The second light-hole miniband of a GaAs/AlGaAs superlattice with seven layers in 42.5 nm

At zero in-plane momentum, a light hole's envelope u(z) has H = −(d/dz) p (d/dz) + V, with p = (38.1/m) meV nm² for a relative mass m. These model layers repeat without end:

layer | material | d (nm) | V (meV) | m
1 | Al0.2Ga0.8As | 2.5 | 100 | 0.11
2 | GaAs | 12 | 0 | 0.09
3 | Al0.2Ga0.8As | 4 | 100 | 0.11
4 | GaAs | 12 | 0 | 0.09
5 | Al0.1Ga0.9As | 2 | 50 | 0.1
6 | Al0.2Ga0.8As | 2 | 100 | 0.11
7 | GaAs | 8 | 0 | 0.09

Enclose miniband 2 for all Bloch vectors, in meV.

All bounds are rounded outwards (lower ones down, upper ones up). Widths, gaps and percentages come from the printed bounds.

A free (Neumann) cut lets u jump, so it can only lower the levels. A hard (Dirichlet) one forces u = 0, and can only raise them. Neither leaves any dependence on the Bloch vector. Cutting all seven interfaces leaves boxes with levels V + p(jπ/d)², from j = 0 if free and j = 1 if hard. Here p ≈ 346.364, 423.3, 346.364, 423.3, 381.0, 346.364, 423.3 and pπ²/d² ≈ 547.0, 29.01, 213.7, 29.01, 940.1, 854.6, 65.28. Rounded outwards, the free levels start 0, 0, 0 and the hard ones 30, 30, 66.

Cutting through the middles of layers 1, 3 and 6 leaves three wells.

between layers | lowest free levels ≥ | lowest hard levels ≤
1 and 3 | 11.99, 48.78 | 18.27, 73.19
3 and 6 | 12.36, 47.15 | 15.78, 62.81
6 and 1 | 16.56 | 38.37

Sorted, these put miniband 2 in [12.36, 18.27] and miniband 3 above 16.56, which doesn't separate them.

Each level is certified by a count. A layer's solution with end values u and w gives ⟨H − E⟩ = a(u² + w²) − 2buw, where q = √(|E − V|/p), a = pq cot qd and b = pq/sin qd (hyperbolic if E < V). Adding these forms gives an exact Schur complement, a cyclic matrix in which neighbouring interfaces couple by −b (the last by +b if u is antiperiodic). So the levels below E number Σ ⌊qd/π⌋, over layers with E > V, plus that matrix's negative pivots (Wittrick–Williams).

By Floquet theory the bottom of miniband 2 is the second antiperiodic level. At E = 14.37, with p and q unrounded in the later columns:

layer | E − V | q | qd | a | b
1 | −85.63 | 0.4972 | 1.243 | 203.490 | 108.394
2 | 14.37 | 0.1842 | 2.211 | −58.083 | 97.247
3 | −85.63 | 0.4972 | 1.989 | 178.792 | 48.036
4 | 14.37 | 0.1842 | 2.211 | −58.083 | 97.247
5 | −35.63 | 0.3058 | 0.612 | 213.681 | 179.122
6 | −85.63 | 0.4972 | 0.994 | 226.828 | 147.620
7 | 14.37 | 0.1842 | 1.474 | 7.579 | 78.363

From the interface before layer 1, the diagonal is 211.069, 145.407, 120.709, 120.709, 155.598, 440.509, 234.407 and the corner entry 78.363. These rounded entries have pivots 211, 89.7, 15.3, −29.8, 473, 373, 0.55, of the same signs as the exact ones, so the count is 0 + 1 = 1 and the bottom is above 14.37.

The top of miniband 2 is the second periodic level. At E = 15.34:

layer | E − V | q | qd | a | b
1 | −84.66 | 0.4944 | 1.236 | 202.817 | 108.682
2 | 15.34 | 0.1904 | 2.284 | −69.757 | 106.583
3 | −84.66 | 0.4944 | 1.978 | 177.929 | 48.326
4 | 15.34 | 0.1904 | 2.284 | −69.757 | 106.583
5 | −34.66 | 0.3016 | 0.603 | 213.065 | 179.419
6 | −84.66 | 0.4944 | 0.989 | 226.255 | 147.879
7 | 15.34 | 0.1904 | 1.523 | 3.865 | 80.678

From the interface before layer 1, the diagonal is 206.682, 133.060, 108.172, 108.172, 143.308, 439.320, 230.120 and the corner entry −80.678. These rounded entries have pivots 207, 75.9, −41.5, 164, 74.2, 5.7, −64.7, of the same signs as the exact ones, so the count is 0 + 2 = 2 and the top is below 15.34.

Bisecting on the same count gives the levels for each choice of cut:

cut at | bottom ≥ | top ≤ | excess over the last row's width | time
every interface | 0 | 30 | 3015% | –
every barrier | 12.36 | 18.27 | 514% | 0.3 s
middle of layer 1 only | 14.02 | 17.30 | 241% | 94 ms on average
middle of layer 2 only | 13.7 | 24.6 | 1032% | –
middle of layer 3 only | 13.54 | 15.39 | 92% | –
middle of layer 4 only | 13.4 | 25.2 | 1125% | –
middle of layer 5 only | 14.24 | 17.90 | 280% | –
middle of layer 6 only | 14.32 | 15.56 | 29% | –
middle of layer 7 only | 14.27 | 15.46 | 24% | –
no cut | 14.373 | 15.336 | – | 60 ms

The free cut in layer 3 loses about 0.83 at the bottom. Adding γu² just after it and subtracting γu² just before it changes nothing in the uncut crystal, but makes the bound 14.284 at γ = −220, 14.373 at γ = −450 and 14.327 at γ = −900 meV nm. These γ are chosen from the uncut crystal's edge state, as about half, once and twice its p(du/dz)/u ≈ −449 there.

With no cut, the bottom is also at most 14.374 and the top at least 15.335, so the width lies in [0.961, 0.963]. Miniband 1 ends in [13.356, 13.357], so the gap below lies in [1.016, 1.018]. Miniband 3 starts in [25.701, 25.702], so the gap above lies in [10.365, 10.367].